Is there a gap in a qutrit chain with the move 01 ↔ 22?

Each site of an infinite chain has the states |0⟩, |1⟩, |2⟩, and H = Σhᵢ, where hᵢ acts on 2 consecutive sites as 2P₁ + P₂, with orthogonal projectors on
P₁: 2|01⟩ − |22⟩
P₂: the span of |10⟩, |12⟩
Bound Δ, the infimum of the positive spectrum over all finite defects and domain walls between zero-energy states.

All bounds are rounded outwards (lower ones down, upper ones up). The percentage width comes from the printed bounds.

The moves conserve the count 2N(1) + N(2). Up to period 3, the repeating patterns on which no term acts are 0, 1, 02 and 002.

Upper bounds. H maps a finite defect in such patterns only to other shapes and positions of it, and any positive level among these is at least Δ. A search of thousands of defects for low levels gave these examples:
- …000 111… and …000 22 111… form a closed class, which stays in place. On it 5H = [[8,−4], [−4,2]]. Here there is 1 zero mode, and the next level is 2.
- …000 1 000… and …000 22 000… form a closed class, which stays in place. On it 5H = [[13,−4], [−4,2]]. Here the lowest level is (15 − √185)/10 ≤ 0.1399.
- …000 12 111…, …000 222 111… and …000 20 111… form a closed class, which stays in place. On it 5H = [[13,−4,0], [−4,4,−4], [0,−4,8]]. Here the lowest level is at most 0.112473, a root of 25x³ − 125x² + 156x − 16.

On 3 sites, h₁+h₂ splits the strings on which it acts into connected classes:
001 022 (and 1 more with this spectrum): [[8,−4], [−4,2]]/5, eigenvalues 0, 2
010 220: [[13,−4], [−4,2]]/5, characteristic polynomial 5x² − 15x + 2, eigenvalues (15 − √185)/10, (15 + √185)/10
012 201 222: [[13,0,−4], [0,8,−4], [−4,−4,4]]/5, characteristic polynomial 25x³ − 125x² + 156x − 16, eigenvalues 0.112, 1.91, 2.97
100 (and 7 more with this spectrum): 1
101 122: [[13,−4], [−4,7]]/5, eigenvalues 1, 3

A short certificate, checked exactly, is M = 0.522{h₁,h₂} + 0.363{h₂,h₃} + 0.115{h₃,h₄} + 0.6{h₁,h₃} + 0.4{h₂,h₄} + {h₁,h₄} + ΣᵢΣ_P aᵢ(P) g(P) Pᵢ ≥ 0, where h = Σg(P) P:
projector | g | a₁, a₂, a₃, a₄ | g − Σa
P₁ | 2 | 0.923, 0.704, 0.28, 0.035 | 0.058
P₂ | 1 | 0.001, 0.507, 0.337, 0.097 | 0.058
The anticommutators have total weight 1 at each distance up to 3, as in H², and farther terms commute and have products ≥ 0. So the translates of M add up to at most H² − 0.058H, and Δ ≥ 0.058.

Lower bounds. Let εₘ be the least nonzero level of m consecutive terms with open ends. Terms more than 1 apart commute, so their products are ≥ 0, and ‖h‖ ≤ 2. Squaring the block and adding its translates, as Knabe did, then gives Δ ≥ (mεₘ − 2)/(m − 1), which no length below makes positive. More flexibly, a semidefinite program makes Σᵢⱼhᵢhⱼ/(m − |i − j|) − γΣhᵢ/m + Y⊗1 − 1⊗Y ≥ 0 on the block, where Y acts on the excited states of m − 1 terms, within each class of strings that they connect. Over all translates Y cancels and only distant products are missing, so H² ≥ γH and Δ ≥ γ.
m | largest matrix | εₘ ≥ | in the class of | unknowns in Y | γ | seconds
2 | 3 | 0.1124 | 012 | 3 | fails (≈ −0.17) | 0.01
3 | 5 | 0.1124 | 0012 | 22 | 0.112472 | 0.1
4 | 8 | 0.1124 | 00012 | – | not run | 0.03
5 | 13 | 0.1124 | 000012 | – | not run | 0.07
6 | 21 | 0.1124 | 0000012 | – | not run | 0.2
7 | 34 | 0.1124 | 00000012 | – | not run | 0.5

What mattered at m = 3. Each version of that inequality is limited by a worst block state (uncertified), whose products at distance 0, 1, … add up to about the best γ, in units of its energy. With Y = 0 it has 19, 50, 31% of its energy on successive terms (averaged over degenerate states), whereas Y forces equal shares.
version | % of its energy in the leading parts of h | products by distance | γ
Y = 0 | P₂: 60, P₁: 40 | 1.403, −1.920, ≈0 | none
no products beyond distance 1 | P₂: 66, P₁: 34 | 1.340, −1.227 | 0.112472
full | P₂: 66, P₁: 34 | 1.340, −1.227, ≈0 | 0.112472

So 0.112472 ≤ Δ ≤ 0.112473, a width of under 0.001% of the upper bound.